Choosing moments to bound the energy of a seven-site cluster with 11 bonds in the attractive Hubbard model

The seven sites have one orbital each, and the 11 bonds are 1–2–3–4–5–6, 1–4, 2–4, 2–5, 3–6, 3–7 and 5–7. The Hamiltonian is H = −t Σ hᵢⱼ + U Σ nᵢ↑nᵢ↓, where hᵢⱼ = Σσ (c†ᵢσ cⱼσ + h.c.) hops along a bond. Here t = −1 and U = −6, so energies are in units of |t|.

E₀ is the lowest energy of this finite lattice model with four electrons. Which of 11 families of constraints raise a lower bound on it most cheaply?

Bounds are rounded outwards (lower ones down, upper ones up), and in the table of candidates, shares between 1.5% and 2% are rounded down. Unless stated otherwise, gaps and percentages come from the printed numbers.

The one-electron levels are −2.763, −1, −0.757, 0 (twice), 1.126 and 3.394, so four free electrons close a shell below a gap of 0.243, at a total of −7.53. With the interaction, the best determinant found gives E₀ ≤ −14.3237, and a Lanczos vector of spin 0 over 441 determinants gives E₀ ≤ −15.1109. Their difference, 0.7872, serves as the correlation energy.

A ground state makes the matrix ⟨A†B⟩ positive semidefinite for A, B in any list of operators, and has ⟨A†(Σnᵢ − 4)⟩ = 0, so the least ⟨H⟩ under these conditions is a lower bound. The first list has 1, cᵢσ, nᵢ, nᵢ↑nᵢ↓, cᵢ↑cᵢ↓, the spins Sᵢ and their adjoints. Averaging over spin rotations and the eight permutations of the sites that preserve H leaves 68 unknown moments, and the bound is −19.5269, which up to rounding is the free value plus U for two pairs. No state has the optimal moments found. They make site 2 empty, single and double with probabilities p₀ = 0.395, p₁ = 0.000 and p₂ = 0.605, for which Cauchy–Schwarz limits √(⟨h₁₂⟩² + ⟨h₂₃⟩² + ⟨h₂₄⟩² + ⟨h₂₅⟩²) to √(8p₁)(√p₀ + √p₂) = 0.00, yet they have √(0.303² + 0.636² + 1.582² + 0.636²) = 1.84.

At site 2 the equations of motion are
  [c₂↑, H] = c₁↑ + c₃↑ + c₄↑ + c₅↑ − 6n₂↓c₂↑,
  [n₂↓c₂↑, H] = −6n₂↓c₂↑ + (n₂↓c₁↑ − S⁻₂c₁↓ + c†₁↓c₂↑c₂↓) + (n₂↓c₃↑ − S⁻₂c₃↓ + c†₃↓c₂↑c₂↓) + (n₂↓c₄↑ − S⁻₂c₄↓ + c†₄↓c₂↑c₂↓) + (n₂↓c₅↑ − S⁻₂c₅↓ + c†₅↓c₂↑c₂↓).
They suggest some of these 11 candidates, each taken together with adjoints, spin-rotated images and i ↔ j:
- Hubbard operators: nᵢ↓cᵢ↑ on the 7 sites
- bond hops: c†ᵢσ cⱼσ′ on the 11 bonds
- bond pairs: cᵢσ cⱼσ′ on the 11 bonds
- spin-dressed electrons: Sᶻᵢcⱼ↑ + S⁻ᵢcⱼ↓ on the 11 bonds
- charge-dressed electrons: nᵢcⱼ↑ on the 11 bonds
- pair-dressed holes: c†ⱼ↓cᵢ↑cᵢ↓ on the 11 bonds
- exchange operators: Sᵢ·Sⱼ on the 11 bonds
- spin twists: Sᵢ×Sⱼ on the 11 bonds
- distant spin dressings: Sᶻᵢcₖ↑ + S⁻ᵢcₖ↓ on the 8 pairs i, k two bonds apart
- distant hops: c†ᵢσ cₖσ′ on the 8 pairs i, k two bonds apart
- two-site density matrices: ρ ⪰ 0 on the 11 bonds

Each round tries every candidate left. The table gives the share of the remaining gap that it closes, and in brackets the moments that it adds. Of those that close at least 2% and a third of the round's largest share, the best per added moment is kept. A row ends when its family is kept. We stop after six rounds. Figures for sets whose bounds aren't printed use unrounded values.

candidate | round 1 | round 2 | round 3 | round 4 | round 5 | round 6
Hubbard operators | 85% (24) | 84% (13)
bond hops | 70% (86) | 60% (79) | 4% (79) | 10% (59) | 6% (50) | 8% (34)
bond pairs | 0% (50) | 4% (43) | 0% (43) | 0% (34) | 1.5% (23) | 1% (14)
spin-dressed electrons | 51% (83) | 26% (72) | 18% (91) | 24% (123) | 26% (149)
charge-dressed electrons | 0% (81) | 4% (70) | 44% (89)
pair-dressed holes | 0% (75) | 16% (68) | 23% (93) | 59% (123)
exchange operators | 0% (39) | 2% (39) | 0% (39) | 0% (39) | 0% (39) | 0% (28)
spin twists | 0% (14) | 19% (14) | 0% (14) | 0% (14) | 0% (14) | 0% (14)
distant spin dressings | 30% (57) | 29% (57) | 18% (61) | 17% (109) | 10% (135) | 17% (139)
distant hops | 30% (65) | 29% (65) | 0.2% (59) | 0.5% (46) | 4% (46) | 0.3% (38)
two-site density matrices | 41% (11)

round | added | moments | largest block | seconds for the kept set | E₀ ≥ | gap/correlation energy
1 | two-site density matrices | 79 | 8 | 0.08 | −17.7026 | 329%
2 | Hubbard operators | 92 | 8 | 0.08 | −15.5380 | 54%
3 | charge-dressed electrons | 181 | 15 | 0.09 | −15.3480 | 30%
4 | pair-dressed holes | 304 | 22 | 0.1 | −15.2070 | 12%
5 | spin-dressed electrons | 453 | 29 | 0.3 | −15.1821 | 9.0%
6 | bond hops | 487 | 29 | 0.3 | −15.1766 | 8.3%

The spin twists work together with the two-site density matrices: they raise the bound by under 0.001 in round 1, but by 0.481 in round 2. Once the Hubbard operators are in, the gain from bond hops falls from 1.552 to 0.019. Leaving one family out of the final set multiplies its gap by 1.00 (two-site density matrices), 3.7 (Hubbard operators), 3.0 (charge-dressed electrons), 2.5 (pair-dressed holes), 1.37 (spin-dressed electrons) and 1.08 (bond hops).

Here are some uncertified moments of the optima found, beside the symmetry-averaged trial state's. Some spin correlations are left out.

moment | round 1 | round 2 | round 6 | trial state
⟨n₁⟩ | 0.440 | 0.175 | 0.232 | 0.200
⟨n₂⟩ | 0.869 | 1.020 | 1.083 | 1.165
⟨n₃⟩ | 0.531 | 0.689 | 0.575 | 0.542
⟨n₆⟩ | 0.380 | 0.203 | 0.225 | 0.193
⟨n₁↑n₁↓⟩ | 0.196 | 0.056 | 0.088 | 0.073
⟨n₂↑n₂↓⟩ | 0.399 | 0.444 | 0.471 | 0.506
⟨n₃↑n₃↓⟩ | 0.231 | 0.283 | 0.215 | 0.197
⟨n₆↑n₆↓⟩ | 0.156 | 0.060 | 0.076 | 0.062
⟨h₁₂⟩ | −0.615 | −0.381 | −0.385 | −0.382
⟨h₂₃⟩ | −0.701 | −0.593 | −0.561 | −0.577
⟨h₂₄⟩ | −0.478 | −0.659 | −0.644 | −0.706
⟨h₃₆⟩ | −0.648 | −0.492 | −0.460 | −0.427
⟨S₁·S₂⟩ | – | – | −0.016 | −0.016
⟨S₂·S₃⟩ | – | – | −0.025 | −0.027
⟨S₂·S₄⟩ | – | – | −0.031 | −0.035
⟨S₃·S₆⟩ | – | – | −0.020 | −0.018

The mean occupations per one-electron orbital, each rounded on its own, are:

level | round 1 | round 2 | round 6 | trial state
−2.763 | 1.984 | 1.628 | 1.580 | 1.555
−1.000 | 1.108 | 1.350 | 1.406 | 1.518
−0.757 | 0.830 | 0.320 | 0.369 | 0.321
0.000 | 0.000 | 0.258 | 0.196 | 0.172
1.126 | 0.066 | 0.134 | 0.135 | 0.138
3.394 | 0.012 | 0.052 | 0.118 | 0.123

With the multipliers checked in interval arithmetic, the families kept give −15.1766 ≤ E₀ ≤ −15.1109. For other values of U, here is the bracket with the first list and Hubbard operators, and the share of it that one more family closes.

U | −8 | −2 | 1 | 2 | 4 | 8 | 16
E₀ ≤ | −18.468 | −9.563 | −6.965 | −6.722 | −6.392 | −6.054 | −5.794
E₀ ≥ | −19.122 | −9.808 | −7.154 | −7.026 | −6.841 | −6.637 | −6.491
bond hops | 2% | 31% | 42% | 33% | 27% | 26% | 29%
bond pairs | 0% | 0% | 2% | 4% | 4% | 3% | 3%
spin-dressed electrons | 27% | 42% | 75% | 72% | 69% | 69% | 71%
charge-dressed electrons | 54% | 57% | 44% | 42% | 40% | 43% | 49%
pair-dressed holes | 21% | 30% | 20% | 18% | 16% | 12% | 8%
exchange operators | 0% | 0% | 0% | 0% | 0% | 0% | 0%
spin twists | 0% | 0% | 0% | 0% | 0% | 0% | 0%
distant spin dressings | 8% | 14% | 39% | 39% | 35% | 31% | 28%
distant hops | 0% | 0% | 1% | 2% | 1% | 0.5% | <0.1%
two-site density matrices | 32% | 39% | 50% | 45% | 39% | 39% | 45%